CH₃ torsion in difluoro(methyl)silane: the A–E splitting

The CH₃ group of difluoro(methyl)silane (SMILES C[SiH](F)F) turns about its C–Si bond. In cm⁻¹, on 2π-periodic functions,

H = −5.47 d²/dφ² + V, V = 456(1 − cos 3φ)/2 + (1 − cos 6φ)/2.

V was fitted to MP2/def2-TZVPP energies along a relaxed scan, and F = 5.47 comes from the reduced moment of inertia; the rounded numbers define H.

H mixes the waves exp(imφ) only within a class of m modulo 3. Let E_A and E_E be the lowest levels for m ≡ 0 and m ≡ 1, and bound δ = E_E − E_A. All claims are about this model, not about experiment.

Bounds, including derived ones, are rounded outwards (lower ones down, upper ones up). Widths, ratios and the difference of two Ritz values come from the printed numbers.

With c = cos 3φ, V = 229 − 228c − c² ≥ 0. The positive function exp(bc) has local energy Hψ/ψ = V + 49.23(bc − b²(1 − c²)). At b = 1.4 that is 132.5092 − 159.078c + 95.4908c², least at c = 0.833, so by Barta's inequality both levels are at least 66.25.

In plane waves the diagonal is 5.47m² + 228.5, and m is coupled to m ± 3 by −114 and to m ± 6 by −0.25. For E_E keep the 5 waves m = −5, −2, 1, 4, 7, whose diagonal entries are 365.25, 250.38, 233.97, 316.02, 496.53. The lowest eigenvector of this block is about (0.230, 0.586, 0.678, 0.366, 0.099), and gives E_E ≤ 73.70.

Since V ≥ 0 and E_E ≤ 73.7, on the omitted waves H − E_E is at least the diagonal matrix 5.47m² − 73.7, which is 276.38 at m = −8, 473.3 at m = 10, 588.17 at m = −11 and 850.73 at m = 13, and larger beyond. Eliminating them (a Schur complement) therefore takes at most Σₘ H_am H_mb/(5.47m² − 73.7) from the block, as a matrix in a and b. The corners lose 114²/276.38 + 0.25²/588.17 = 47.022 at m = −5 and 114²/473.3 + 0.25²/850.73 = 27.458 at m = 7; the off-diagonal entries beside them lose 0.103 and 0.0602, and the diagonal loses 0.000226 at m = −2 and 0.000132 at m = 4. With 70.42 subtracted from its diagonal, the lowered block has the positive pivots 247.8, 127.4, 61.35, 32.94, 0.42. So E_E ≥ 70.42.

Keeping more waves of least |m| in each class gives:

waves | E_A | E_E | δ | width/final δ | time
1 | ≤ 228.5 | ≤ 234.0 | no bound | – | 1 ms
3 | [26, 90] | [−93, 93] | [−183, 67] | 42000 | 8 ms
5 | [71.19, 73.10] | [70.42, 73.70] | [−2.7, 2.6] | 900 | 20 ms
7 | [71.933, 71.972] | [71.926, 72.008] | [−0.05, 0.08] | 22 | 30 ms
9 | [71.94275, 71.94313] | [71.94855, 71.94953] | [0.0054, 0.0068] | 0.24 | 40 ms
11 | [71.9428145, 71.9428164] | [71.9487331, 71.9487390] | [0.0059167, 0.0059245] | 0.0013 | 70 ms
13 | [71.942814725, 71.942814731] | [71.948733854, 71.948733874] | [0.005919123, 0.005919149] | 4.4×10⁻⁶ | 90 ms

With 1 wave the omitted floor, 49.23 at |m| = 3, is not above the rounded upper bound 228.5, so E_A has no Schur bound. Barta's bound misses E_A by 5.7, or 960 times δ, and the Schur bound overtakes it with 5 waves. The two levels' brackets separate with 9 waves. The difference of two Ritz values is no bound: with 7 waves it is 0.036. For difluoro(methyl)silane the splitting is 177.45 to 177.46 MHz, 0.00108 of the free rotor's value 5.47 cm⁻¹.

Changing one thing at a time:

change | waves | E_A | δ | lower end/0.005919123
CD₃ (F = 2.85) | 17 | [52.616, 52.617] | [4.692×10⁻⁵, 4.693×10⁻⁵] | 0.00793
CT₃ (F = 1.97) | 19 | [43.989, 43.990] | [1.406×10⁻⁶, 1.407×10⁻⁶] | 0.000238
cos 6φ term dropped | 13 | [71.688, 71.689] | [0.00597266, 0.00597269] | 1.01
coefficient 456 lowered to 390 | 13 | [66.305, 66.306] | [0.01305, 0.01306] | 2.20
coefficient 456 raised to 520 | 13 | [77.027, 77.028] | [0.002875, 0.002876] | 0.486

Without the term in cos 6φ H is Mathieu's operator with q = 456/49.23 ≈ 9.26264. The deep-well formula 295.38·√(2/π)·q^(3/4)·exp(−4√q) gives 0.006462, which is 1.08 times the certified 0.00597266.

Gaps and ratios use the printed bounds unless stated. Intermediate decimals and uncertified values are each rounded from full precision. The final splitting is the row with 13 waves.